Testing a 2-RDM bound against second-order perturbation theory: 8 electrons in 7 orbitals of the molecule C=NC(C)O with its C1–H7 bond stretched to 1.40 Å

The molecule C₃H₇NO (SMILES C=NC(C)O, with its heavy atoms numbered from the left), with its C1–H7 bond stretched from 1.08 to 1.40 Å. Bond lengths in Å: C1–N 1.25; C1–H6 1.09. We keep 8 electrons in 7 localized RHF/6-31G* orbitals, and freeze the other 32. Filled in the mean field: 1 = σ(C1–H6), 2 = σ(C1–H7), 3 = sp(N), 4 = π(C1–N). Empty: 5 = π*(C1–N), 6 = σ*(C1–H7), 7 = σ*(C1–H6).

H = Σ h_pq E_pq + ½ Σ (pq|rs)(E_pq E_rs − δ_qr E_ps), where E_pq = a_p†a_q + b_p†b_q, and a and b annihilate up and down electrons. Our bounds are for this finite model, defined by these rounded integrals, with h_pq = h_qp, (pq|rs) = (qp|rs) = (rs|pq) and all others zero. Repulsion integrals under 15 were replaced by their mean field. All energies are in millihartree.
h11 = −3406, h22 = −3115, h33 = −3238, h44 = −3284, h55 = −3064, h66 = −2639, h77 = −2505, h12 = −124, h13 = 59, h16 = −50, h17 = −404, h23 = −50, h26 = −457, h27 = −17, h34 = −1, h36 = −12, h37 = 6, h45 = −17, h57 = 5, h67 = 51
(11|11) = 708, (11|22) = 375, (11|33) = 259, (11|44) = 367, (11|55) = 416, (11|66) = 392, (11|77) = 645, (22|22) = 597, (22|33) = 267, (22|44) = 341, (22|55) = 378, (22|66) = 572, (22|77) = 373, (33|33) = 733, (33|44) = 476, (33|55) = 478, (33|66) = 283, (33|77) = 274, (44|44) = 507, (44|55) = 506, (44|66) = 356, (44|77) = 367, (55|55) = 538, (55|66) = 394, (55|77) = 411, (66|66) = 590, (66|77) = 391, (77|77) = 641
(12|12) = 16, (14|14) = 17, (15|15) = 31, (16|16) = 21, (17|17) = 155, (25|25) = 21, (26|26) = 160, (27|27) = 18, (34|34) = 32, (35|35) = 38, (45|45) = 151, (56|56) = 19, (57|57) = 20, (67|67) = 21
(11|16) = −17, (11|17) = 16, (11|26) = 108, (11|27) = 36, (11|36) = 18, (11|37) = −34, (11|45) = 105, (22|12) = 27, (22|16) = 34, (22|17) = 79, (22|36) = 25, (22|45) = 83, (33|17) = 42, (33|26) = 45, (33|27) = −18, (33|36) = −59, (33|37) = 61, (33|45) = −155, (33|67) = −35, (44|17) = 73, (44|26) = 84, (44|45) = −45, (44|67) = −30, (55|17) = 91, (55|26) = 102, (55|45) = −20, (55|67) = −25, (66|12) = 20, (66|16) = 26, (66|17) = 91, (66|36) = 27, (66|45) = 81, (77|16) = −17, (77|26) = 109, (77|27) = 30, (77|37) = −32, (77|45) = 92
(12|16) = 16, (12|17) = 20, (14|15) = 22, (14|57) = 15, (15|47) = 15, (15|57) = 21, (16|67) = 15, (17|26) = 41, (17|45) = 34, (17|67) = −15, (23|26) = 15, (24|25) = 15, (25|56) = 18, (26|45) = 36, (26|67) = −15, (27|67) = 15, (34|35) = −33, (36|45) = 27, (37|45) = −29

To see why a bound on the energy E of the lowest singlet is loose, we weaken the correlation. Let F = Σ ε_p n_p, where ε is the diagonal of the Fock matrix, and replace H by F + λ(H − F). Does the bound get the energy right to second order in λ, and which conditions make it do so? The variational 2-RDM (two-electron reduced density matrix) lower bound, or bootstrap, is a semidefinite program. Its unknowns are the one- and two-body moments (expectation values), and it minimizes ⟨H⟩ under conditions that the true state meets. The moments that it finds, the minimizer, need not be those of any state. They can be taken real, and averaged over spin rotations. We start with the sum rules ⟨N⟩ = 8, ⟨E_pq N⟩ = 8⟨E_pq⟩ and ⟨S²⟩ = 0, and with ⟨O†O⟩ ≥ 0 for every O that removes two electrons (the P condition), adds two (Q) or moves one (G). At each step we try further conditions, shortlist them by their results, and from that list keep the cheapest that gains at least three quarters as much as the best, as λ → 0 when we aim at weak coupling and otherwise at λ = 1. But if we aim at weak coupling and some get the second order right, we keep the cheapest of those.

For orbital 1, say, α1 = a1†a1, β1 = b1†b1, α1′ = 1 − α1, n1 = E11, m1 = 2 − n1, S1 is its spin, and z1, s1 and d1 project on zero, single and double occupation. A configuration lists the number of electrons in each orbital. The upper bound comes from a trial state, here the lowest singlet eigenvector, at −15407.558. Its main configurations, with their weights rounded down, are 2222000 93.4%, 2220200 3.1%, 2022020 1.7%, 0222002 0.65%, 1221101 0.14%, 2211110 0.14%. Numbers are computed in floating point unless they are called proved. Proved bounds are rounded outwards. Unproved energies and gains can be off by 1 in their last digit, as we round them so that they add up. Working uses the printed numbers, an expectation value given without working uses the unrounded moments, and a 0 may be a small number rounded.

The ε_p = h_pp + Σ_i [2(pp|ii) − (pi|pi)], summed over filled i, are −729, −568, −533, −458, 251, 386 and 640. The mean-field determinant has ⟨H⟩ = −15331.
Second-order perturbation theory lowers the energy by λ² times the sum over excitations of a squared matrix element divided by the rise in F. That is 151²/1418 ≈ 16.08 for 44→55, 160²/1908 ≈ 13.42 for 22→66, 155²/2738 ≈ 8.77 for 11→77, 4·36²/1663 ≈ 3.12 for 24→56, 4·41²/2323 ≈ 2.89 for 12→67, 4·27²/1628 ≈ 1.79 for 34→56, 4·29²/1882 ≈ 1.79 for 34→57, 4(15² − 15·34 + 34²)/2078 ≈ 1.68 for 14→57 and 2.02 for the rest, which add up to 51.56.

At λ = 1, ½ and ¼, the lowest singlet's energy less the determinant's, divided by λ², is −76.558, −61.052 and −55.803. The gaps that P, Q and G leave, divided by λ², are 6.799, 4.006 and 3.329. Their limit as λ → 0 comes from another semidefinite program, for the first- and second-order changes in the moments, and is 2.923. It isn't zero, so P, Q and G get even the second-order energy wrong.

Step 1. We aim at weak coupling, and look at λ = ¼, with the lowest eigenvector there as the trial state. We show a few of the moments, rounded, in units of 10⁻⁵. We mostly pick ones that differ a lot from the trial state's, or that a test below depends on.
moment | meaning | trial state | minimizer
z1 | σ(C1–H6) empty | 26 | 32
z2 | σ(C1–H7) empty | 55 | 60
m1m4 | holes in σ(C1–H6) times holes in π(C1–N) | 5 | 47
n6n7 | electrons in σ*(C1–H7) times electrons in σ*(C1–H6) | 8 | 49
S2·S6 | spin correlation of σ(C1–H7) and σ*(C1–H7) | −15 | −13
E71² | a pair from σ(C1–H6) to σ*(C1–H6) | −3068 | −3276
E41E75 | electrons from σ(C1–H6) to π(C1–N) and from π*(C1–N) to σ*(C1–H6) | −67 | −105
Against the trial state, the minimizer changes the terms of H that move no electrons by +0.218. Among the others, it saves most on moving a pair from σ(C1–H6) to σ*(C1–H6) (−0.081), then two electrons from sp(N) and π(C1–N) to π*(C1–N) and σ*(C1–H6) (−0.069), then two electrons from σ(C1–H6) and π(C1–N) to π*(C1–N) and σ*(C1–H6) (−0.058).
With K = n5 + n6 + n7 electrons excited, ⟨K(K − 1)⟩/⟨K⟩ would be 1 for double excitations alone. It is 1.00 in the trial state and 1.54 in the minimizer, whose excitations come in larger bunches.

To leading order, a double excitation's probability is the square of its amplitude, the moment that moves two electrons from given filled to given empty spin orbitals. So the sum of those squares, divided by half the number of excited electrons, should be at most 1 to that order. It is 0.999 in the trial state and 1.093 in the minimizer, which gets more amplitude than it pays for in excited electrons.

To find the numbered tests, we scan thousands of simple inequalities at the minimizer, and pick a few that it breaks, favouring short ones with a large estimated gain.

Erdahl's T2 condition is ⟨O†O + OO†⟩ ≥ 0 for any sum O of products of a creator followed by two annihilators. The three-body terms cancel.
(1) This tests the amplitude for moving two electrons from σ(C1–H6) and π*(C1–N) to π(C1–N) and σ*(C1–H6) with the T2 operators u = b1†a1a7 and v = b4†a1a5, writing (u,v) for ⟨u†v + vu†⟩.
(u,u) = ⟨α1β1′α7 + α1′β1α7′⟩ = ⟨½ m1 − z1 + ⅔ S1·S7⟩ = ½(70) − 32 + ⅔(−6) = −1, which is already impossible
(v,v) = ⟨α1β4′α5 + α1′β4α5′⟩ = ⟨½ m1 − ¼ m1m4 − ¼ m1n5 + ¼ m4n5 + ⅓ S1·S4 + ⅓ S1·S5 + ⅓ S4·S5⟩ = ½(70) − ¼(47) − ¼(51) + ¼(402) + ⅓(−4) + ⅓(4) + ⅓(−25) ≈ 103
(u,v) = ⟨−a7†b4†b1a5⟩ = ⟨−⅓ E41E75 − ⅙ E71E45⟩ = −⅓(−105) − ⅙(71) ≈ 23.2
For O = 7u − v, (O,O) = 49(−1) + 103 − 14(23.2) ≈ −271, which is impossible. The trial state gives 26.8.

(2) An odd number of electrons in σ*(C1–H7) leaves a net spin. With Y = n6 − 1 and T = 2 S2 + S6, Y + 2Tz is odd, so its square is at least 1, and averaging over rotations gives 3Y² + 4T² ≥ 3.
⟨Y²⟩ = ⟨1 − n6 + 2 d6⟩ = 100000 − 142 + 2(57) = 99972
⟨T²⟩ = ⟨3 s2 + ¾ s6 + 4 S2·S6⟩ = 3(13) + ¾(28) + 4(−13) = 8
⟨3Y² + 4T² − 3⟩ = 3(99972) + 4(8) − 300000 = −52, which is impossible. The trial state gives 0.5.

T1 is like T2, but for products of three annihilators. T2′ extends T2 by letting each of its two squares add its own single annihilators, on any of the same orbitals, to O. Three sets in braces give the orbitals for each of O's three factors. Doublet or quartet limits O to that spin. We can ask that a few orbitals have a positive reduced density matrix, with only the electron numbers and spins that the other orbitals can complete. Its higher moments are new unknowns, shared with any other condition on those orbitals.
A condition's cost is its number of Lagrange multipliers: one for an equation or inequality, and r(r + 1)/2 for each spin block with r rows, which makes 3724 for P, Q and G.
Several candidates are chosen in advance, with each factor on all the filled or all the empty orbitals. They include two blocks of T2′ that we already expect, together, to get the second order right. To search for good orbitals for another condition, we estimate the gains of many choices at the λ that we look at, solve with up to three of the most promising, and list the best at that λ. Other candidates may just take the orbitals of a numbered test. In all we solve with 19 conditions, and list 13.
condition | cost | gap/λ² at 1 | at ½ | at ¼ | as λ → 0
(2) alone | 1 | 6.796 | 3.870 | 3.146 | 2.716
T2 on {1,4}†{1}{5,7} | 46 | 5.898 | 3.085 | 2.508 | 2.209
density matrices of {1,2,7}, {1,4,7}, {1,6,7} and {2,6,7} | 420 | 5.409 | 2.604 | 1.973 | 1.646
quartet T1 | 630 | 6.145 | 3.657 | 3.061 | 2.725
T1 on {1,2,3,4}{5,6,7}{5,6,7} | 744 | 5.835 | 3.074 | 2.553 | 2.337
T2 on {1,2,3,4}†{5,6,7}{5,6,7} | 744 | 6.799 | 4.006 | 3.329 | 2.923
quartet T2 on {1,4,5,7}†{1,5,6,7}{4,5,6,7} | 820 | 4.948 | 2.494 | 1.992 | 1.737
T2′ on {1,4,5}†{5,7}{1,4,7} | 981 | 5.432 | 2.676 | 2.145 | 1.865
T1 on {1,2,3,4}{1,2,3,4}{5,6,7} | 1347 | 5.333 | 2.722 | 2.263 | 2.082
T1 on {1,3,4}{5,6,7}{1,4,6,7} | 1347 | 5.235 | 2.628 | 2.176 | 1.993
T2′ on {1,2,3,4}†{5,6,7}{5,6,7} | 1353 | 5.033 | 1.764 | 0.975 | 0.588
T2′ on {5,6,7}†{1,2,3,4}{1,2,3,4} | 2124 | 4.918 | 1.713 | 0.841 | 0.342
T2′ on {1,2,3,4}†{5,6,7}{5,6,7} plus T2′ on {5,6,7}†{1,2,3,4}{1,2,3,4} | 3477 | 4.215 | 1.289 | 0.527 | 0.000
The cheapest that gets the second order right, to these digits, is T2′ on {1,2,3,4}†{5,6,7}{5,6,7} plus T2′ on {5,6,7}†{1,2,3,4}{1,2,3,4}. We keep T2′ on {1,2,3,4}†{5,6,7}{5,6,7} plus T2′ on {5,6,7}†{1,2,3,4}{1,2,3,4}.

Step 2. We aim at full strength, and look at λ = 1. The unit is now 10⁻⁴.
moment | meaning | trial state | minimizer
m1n5 | holes in σ(C1–H6) times electrons in π*(C1–N) | 39 | 303
m1n7 | holes in σ(C1–H6) times electrons in σ*(C1–H6) | 310 | 398
n5n6 | electrons in π*(C1–N) times electrons in σ*(C1–H7) | 61 | 286
E63E54 | electrons from sp(N) to σ*(C1–H7) and from π(C1–N) to π*(C1–N) | −739 | −982
E64E56 | electrons from π(C1–N) to σ*(C1–H7) and from σ*(C1–H7) to π*(C1–N) | 4 | 45
Against the trial state, the minimizer changes the terms of H that move no electrons by +8.39. Among the others, it saves most on moving two electrons from sp(N) and π(C1–N) to π*(C1–N) and σ*(C1–H7) (−1.32), then a pair from σ(C1–H6) to σ*(C1–H6) (−1.32), then an electron from π(C1–N) to π*(C1–N) (−1.31).
⟨K(K − 1)⟩/⟨K⟩ is 1.79, against 1.08 in the trial state.

(3) This tests the amplitude for moving an electron from π(C1–N) to π*(C1–N) with the T2 operators u = E56a2, v = E46a2 and w = E56a6.
(u,u) = ⟨n6 + ½ m2n5 − ½ m2n6 − ½ n5n6 − 2 S5·S6⟩ = 453 + ½(214) − ½(824) − ½(286) − 2(5) = −5, which is already impossible
(v,v) = ⟨m2 − ½ m2m4 − ½ m2n6 + ½ m4n6 − 2 S4·S6⟩ = 431 − ½(129) − ½(824) + ½(209) − 2(5) = 49
(w,w) = ⟨½ n5 + d6 − ½ n5n6⟩ = ½(808) + 203 − ½(286) = 464
(u,v) = ⟨½ E54m2 + E64E56⟩ = ½(−13) + 45 = 38.5
(u,w) = ⟨½ E62n6 − ½ E62n5 − ½ E52E65⟩ = ½(16) − ½(−27) − ½(−50) = 46.5
(v,w) = ⟨−½ E42E65 − ½ E62E45⟩ = −½(−125) − ½(259) = −67
For O = 5u − 3v − w, (O,O) = 25(−5) + 9(49) + 464 − 30(38.5) − 10(46.5) + 6(−67) = −1242, which is impossible. The trial state gives 917.

(4) An odd number of electrons in σ(C1–H6), π*(C1–N) and σ*(C1–H6) leaves a net spin. With Y = m1 − n5 − n7 + 1 and T = S1 + S5 + S7, Y + 2Tz is odd, so 3Y² + 4T² ≥ 3.
⟨Y²⟩ = ⟨1 + 3 m1 − n5 − n7 + 2 z1 + 2 d5 + 2 d7 − 2 m1n5 − 2 m1n7 + 2 n5n7⟩ = 10000 + 3(217) − 808 − 220 + 2(97) + 2(366) + 2(97) − 2(303) − 2(398) + 2(245) = 9831
⟨T²⟩ = ⟨¾ s1 + ¾ s5 + ¾ s7 + 2 S1·S5 + 2 S1·S7 + 2 S5·S7⟩ = ¾(22) + ¾(77) + ¾(25) + 2(5) + 2(−6) + 2(−10) = 71
⟨3Y² + 4T² − 3⟩ = 3(9831) + 4(71) − 30000 = −223, which is impossible. The trial state gives 116. Mixing in 223/339 ≈ 66% of the trial state would repair it, so alone it can close at most that much of the gap.

Braces limit O to some orbitals.
We solve with 12 conditions, and list 7.
condition | cost | gap/λ² at 1 | at ½ | at ¼ | as λ → 0
(4) alone | 1 | 4.194 | 1.282 | 0.525 | 0.000
T2′ on {1,2,7} | 606 | 4.045 | 1.213 | 0.499 | 0.000
density matrix of {2,4,5,6} | 902 | 3.740 | 1.172 | 0.482 | 0.000
T1 on {1,2,3,4}{1,2,3,4}{5,6,7} | 1347 | 3.618 | 1.020 | 0.405 | 0.000
T1 on {1,2,7}{4,5,6,7}{1,2,4,5,6} | 2020 | 2.641 | 0.794 | 0.332 | 0.000
T2 on {1,2,4,5,7}†{1,2}{5,6,7} | 2295 | 3.505 | 1.028 | 0.417 | 0.000
T2 on {1,2,3,4}†{1,2,3,4}{5,6,7} | 5832 | 3.531 | 1.008 | 0.403 | 0.000
We keep T1 on {1,2,7}{4,5,6,7}{1,2,4,5,6}.

Step 3. We aim at full strength, and look at λ = 1.
moment | meaning | trial state | minimizer
d6 | σ*(C1–H7) doubly occupied | 187 | 204
m1m3 | holes in σ(C1–H6) times holes in sp(N) | 1 | 78
m3n6 | holes in sp(N) times electrons in σ*(C1–H7) | 21 | 101
m3n7 | holes in sp(N) times electrons in σ*(C1–H6) | 13 | 94
E63E54 | electrons from sp(N) to σ*(C1–H7) and from π(C1–N) to π*(C1–N) | −739 | −964
Against the trial state, the minimizer changes the terms of H that move no electrons by +5.16. Among the others, it saves most on moving two electrons from sp(N) and π(C1–N) to π*(C1–N) and σ*(C1–H7) (−1.22), then two electrons from sp(N) and π(C1–N) to π*(C1–N) and σ*(C1–H6) (−0.96), then a pair from sp(N) to π*(C1–N) (−0.82).
⟨K(K − 1)⟩/⟨K⟩ is 1.40, against 1.08 in the trial state.

(5) This tests the amplitude for moving an electron from σ(C1–H7) to σ*(C1–H6) with the T1 operators u = a2a3a6, v = a2a6a7 and w = a3a6a7.
(u,u) = ⟨α2α3α6 + α2′α3′α6′⟩ = ⟨½ n6 + ¼ m2m3 − ¼ m2n6 − ¼ m3n6 + ⅓ S2·S3 + ⅓ S2·S6 + ⅓ S3·S6⟩ = −1, which is already impossible
(v,v) = ⟨α2α6α7 + α2′α6′α7′⟩ = ⟨½ m2 − ¼ m2n6 − ¼ m2n7 + ¼ n6n7 + ⅓ S2·S6 + ⅓ S2·S7 + ⅓ S6·S7⟩ = 8
(w,w) = ⟨α3α6α7 + α3′α6′α7′⟩ = ⟨½ m3 − ¼ m3n6 − ¼ m3n7 + ¼ n6n7 + ⅓ S3·S6 + ⅓ S3·S7 + ⅓ S6·S7⟩ = 6
(u,v) = ⟨a7†a3α2′ − a7†a3α6⟩ = ⟨⅙ E73m2 − ⅙ E73n6 + ⅙ E72E23 + ⅙ E63E76⟩ = 5
(u,w) = ⟨−a7†a2α3′ + a7†a2α6⟩ = ⟨−⅙ E72m3 + ⅙ E72n6 − ⅙ E73E32 − ⅙ E62E76⟩ = 6
(v,w) = ⟨−a3†a2 + a3†a2α6 + a3†a2α7⟩ = ⟨−½ E32 + ⅙ E32n6 + ⅙ E32n7 − ⅙ E62E36 − ⅙ E72E37⟩ = −2
For O = 2u − v − w, (O,O) = 4(−1) + 8 + 6 − 4(5) − 4(6) + 2(−2) = −38, which is impossible. The trial state gives 21.8.

(6) This tests the amplitude for moving an electron from σ(C1–H7) to σ*(C1–H7) with the T2 operators u = b6†a2a6, v = b3†a2a3 and w = b5†a5a6.
(u,u) = ⟨α2α6β6′ + α2′α6′β6⟩ = ⟨½ n6 − d6 + ⅔ S2·S6⟩ = ½(444) − 204 + ⅔(−15) = 8
(v,v) = ⟨α2α3β3′ + α2′α3′β3⟩ = ⟨½ m3 − z3 + ⅔ S2·S3⟩ = ½(87) − 20 + ⅔(5) ≈ 26.8
(w,w) = ⟨α5β5′α6 + α5′β5α6′⟩ = ⟨½ n5 − d5 + ⅔ S5·S6⟩ = ½(788) − 361 + ⅔(2) ≈ 34
(u,v) = ⟨−a3†b6†b3a6⟩ = ⟨⅔ S3·S6⟩ = ⅔(−23) ≈ −15.3
(u,w) = ⟨−a5†b6†b5a2⟩ = ⟨−⅙ E62n5 − ⅓ E52E65⟩ = −⅙(−47) − ⅓(−27) ≈ 16.8
(v,w) = 0
For O = 3u + 2v − w, (O,O) = 9(8) + 4(26.8) + 34 + 12(−15.3) − 6(16.8) − 4(0) ≈ −71, which is impossible. The trial state gives 66.

We solve with 8 conditions, and list 7.
condition | cost | gap/λ² at 1 | at ½ | at ¼ | as λ → 0
(5) with any coefficients | 6 | 2.608 | 0.787 | 0.331 | 0.000
T1 on {1,2,3,4}{5,6,7}{5,6,7} | 744 | 2.640 | 0.793 | 0.331 | 0.000
density matrix of {1,4,5,7} | 902 | 2.298 | 0.661 | 0.258 | 0.000
T1 on {1,2,3,4}{1,2,3,4}{5,6,7} | 1347 | 2.497 | 0.755 | 0.315 | 0.000
density matrices of {1,4,5,7} and {2,4,5,6} | 1804 | 2.080 | 0.562 | 0.207 | 0.000
T2 on {2,3,5,6} | 2380 | 2.494 | 0.738 | 0.307 | 0.000
T1 on {5,6,7}{2,4,5,6,7}{1,2,3,4,6,7} | 3646 | 2.332 | 0.714 | 0.300 | 0.000
We keep the density matrices of {1,4,5,7} and {2,4,5,6}.

Step 4. We aim at full strength, and look at λ = 1.
moment | meaning | trial state | minimizer
z3 | sp(N) empty | 10 | 17
m1m3 | holes in σ(C1–H6) times holes in sp(N) | 1 | 58
n6n7 | electrons in σ*(C1–H7) times electrons in σ*(C1–H6) | 21 | 101
E63n7 | an electron from sp(N) to σ*(C1–H7), times electrons in σ*(C1–H6) | 6 | 80
E63E54 | electrons from sp(N) to σ*(C1–H7) and from π(C1–N) to π*(C1–N) | −739 | −892
Against the trial state, the minimizer changes the terms of H that move no electrons by +4.42. Among the others, it saves most on moving two electrons from sp(N) and π(C1–N) to π*(C1–N) and σ*(C1–H7) (−0.82), then two electrons from sp(N) and π(C1–N) to π*(C1–N) and σ*(C1–H6) (−0.81), then a pair from σ(C1–H6) to σ*(C1–H6) (−0.54).
⟨K(K − 1)⟩/⟨K⟩ is 1.30, against 1.08 in the trial state.

(7) This tests the amplitude for moving an electron from sp(N) to σ*(C1–H7) with the T2 operators u = b3†a3a7, v = b3†a3a6 and w = b6†a3a7.
(u,u) = ⟨α3β3′α7 + α3′β3α7′⟩ = ⟨½ m3 − z3 + ⅔ S3·S7⟩ = ½(75) − 17 + ⅔(−13) ≈ 11.8
(v,v) = ⟨α3β3′α6 + α3′β3α6′⟩ = ⟨½ m3 − z3 + ⅔ S3·S6⟩ = ½(75) − 17 + ⅔(−21) = 6.5
(w,w) = ⟨α3β6′α7 + α3′β6α7′⟩ = ⟨½ n7 + ¼ m3n6 − ¼ m3n7 − ¼ n6n7 + ⅓ S3·S6 + ⅓ S3·S7 + ⅓ S6·S7⟩ = ½(200) + ¼(81) − ¼(75) − ¼(101) + ⅓(−21) + ⅓(−13) + ⅓(5) ≈ 67
(u,v) = ⟨−a7†a6α3′ + a7†a6β3′⟩ = ⟨⅙ E76m3 − ⅓ E73E36⟩ = ⅙(−23) − ⅓(−34) = 7.5
(u,w) = ⟨b6†b3α3′ − b6†b3α7⟩ = ⟨½ E63m3 − ⅓ E63n7 − ⅙ E73E67⟩ = ½(−7) − ⅓(80) − ⅙(−29) ≈ −25.3
(v,w) = ⟨−a6†b6†b3a7⟩ = ⟨−½ E63E67⟩ = −½(−7) = 3.5
For O = 3u − 2v + w, (O,O) = 9(11.8) + 4(6.5) + 67 − 12(7.5) + 6(−25.3) − 4(3.5) ≈ −57, which is impossible. The trial state gives 100. So alone it can close at most 57/157 ≈ 36% of the gap.

We solve with 9 conditions, and list 6.
condition | cost | gap/λ² at 1 | at ½ | at ¼ | as λ → 0
(7) alone | 1 | 2.068 | 0.558 | 0.206 | 0.000
T1 on {1,2,3,4}{5,6,7}{5,6,7} | 744 | 2.059 | 0.557 | 0.205 | 0.000
density matrix of {1,2,6,7} | 902 | 1.633 | 0.378 | 0.128 | 0.000
T1 on {1,2,3,4}{1,2,3,4}{5,6,7} | 1347 | 2.027 | 0.556 | 0.206 | 0.000
T1 on {1,2,3,5,6,7} | 2695 | 1.745 | 0.497 | 0.187 | 0.000
all of T1 | 6958 | 1.363 | 0.363 | 0.134 | 0.000
We keep all of T1.

At λ = 1 the gap is now 1.363, and the error in the second-order energy has gone from 2.923 to 0.000. Leaving out each addition in turn would lose 0.326, 0.000, 0.083 and 0.717 at λ = 1. For comparison, P, Q and G would leave 1.822 with all of T1 at a cost of 6958, or 0.141 with all of T2′ at a cost of 74781.

For the conditions that we kept, the Lagrange multipliers write H as a constant plus terms with nonnegative expectation values (a sum-of-squares certificate, too long to print). Rounding them and the trial state, checking in exact arithmetic and rounding the result outwards proves −15408.921 ≤ E ≤ −15407.557.
Evaluating the certificate in the trial state shows where the remaining gap is, rounded so as to add up: 0.009 in P, 0.111 in Q, 0.605 in G, 0.114 in T2′ on {1,2,3,4}†{5,6,7}{5,6,7} plus T2′ on {5,6,7}†{1,2,3,4}{1,2,3,4}, 0.066 in the density matrices of {1,4,5,7} and {2,4,5,6} and 0.458 in all of T1. The other condition has under 0.001.